Ground-state energy of a 3:1 mixture of parallel dipoles with Z = 3 and 4 in 2 dimensions

Classical parallel dipoles of the species P and Q, with moments Z = 3 and 4, fill a plane in the proportions 3:1. The pair energy is Z_i Z_j/r³. The dipoles are normal to the plane, and there is one per unit area on average. Bound E₀, the infimum of the energy per formula unit P₃Q over all periodic arrangements, with any cell.

Bounds are rounded outwards (lower ones down, upper ones up). Gaps and other differences come from the printed bounds.

Write 1/r³ = (2/√π) ∫ √τ exp(−τr²) dτ. Each Gaussian is nonnegative and so is its transform, so it contributes at least the larger of 0 and ½[(169/4)π/τ − 43], from the mean density and ΣZ² = 43. They cross at τ = (169/172)π. Integrating gives Onsager's smearing bound, E₀ ≥ (4π/3) × 43 × (169/172)^(3/2) ≥ 175.4.

A crystal with the energy ε per particle at density 1 has ερ^(3/2) at density ρ. Coexisting crystals at equal pressure then have the mean energy ⟨ε^(2/5)⟩^(5/2), so the table gives ε^(2/5). It has the pure crystals and the best compounds tried (overall or for this composition), whose free parameters are tuned within a range.
formula | structure type | if unmixed | change | value, at most
P | triangular | – | – | 4.374208
Q | triangular | – | – | 5.506180
PQ₂ | centred honeycomb | 5.128856 | −0.00010 | 5.128752
PQ₂ | double rows (b/a = 5.09) | 5.128856 | 0.0010 | 5.129858
P₂Q | centred honeycomb | 4.751532 | −0.00070 | 4.750831
P₃Q | centred kagome | 4.657201 | 0.00074 | 4.657945
The lowest combination with the right composition is P + P₂Q, with E ≤ 187.176. Here P₂Q is p6mm with a = 1.880, Q at (0, 0), P at (1/3, 2/3).

More generally, replace each pair energy by a smooth h_ij(r) that is no larger. If the matrix of Fourier transforms ĥ_ij(k) is positive semidefinite, the sum of h over all pairs and self-pairs is a sum of squares over k, so keeping k = 0 alone gives E₀ ≥ [Σ n_i n_j ĥ_ij(0)/4 − Σ n_i h_ii(0)]/2, where n = 3, 1. A semidefinite program takes h_ij as a Gaussian-smoothed pair energy plus a polynomial in r² times a Gaussian, and interval arithmetic verifies it. Its dual is the relaxed optimum, a set of neighbour shells (uncertified, and counted only above 0.02 neighbours) that no crystal need have. The table has the nearest shell of each kind of pair. Gaps are relative to the size of the upper bound.
method | P around P | Q around P | Q around Q | lower bound | gap | seconds (per Gaussian width)
Gaussians | – | – | – | 175.4 | 6.3% | –
degree 3 | 4.09 at 1.05 | 2.15 at 1.11 | – | 186.658 | 0.28% | 0.1
degree 7 | 3.77 at 1.05 | 2.14 at 1.10 | 0.83 at 1.99 | 187.016 | 0.085% | 0.2
degree 15 | 3.77 at 1.05 | 2.12 at 1.10 | 1.16 at 1.94 | 187.051 | 0.067% | 0.5
degree 25 | 3.77 at 1.05 | 2.12 at 1.10 | 0.98 at 1.94 | 187.052 | 0.066% | 1.2
So 187.052 ≤ E₀ ≤ 187.176. For comparison, P has 6 P around P at 1.04; P₂Q has 3 P around P at 1.09, 3 Q around P at 1.09 and 6 Q around Q at 1.88.

Do the species mix? For one species with Z = 1 at density 1, the same method proves an energy ε of at least 4.4463725 per particle. By scaling, a fully separated state, whatever its crystals, has E ≥ 4[Σ n (Z²ε)^(2/5)/4]^(5/2) ≥ 187.228, and the pure crystals above give E ≤ 187.229. The combination above is lower, so mixing saves between 0.052 and 0.177 per formula unit.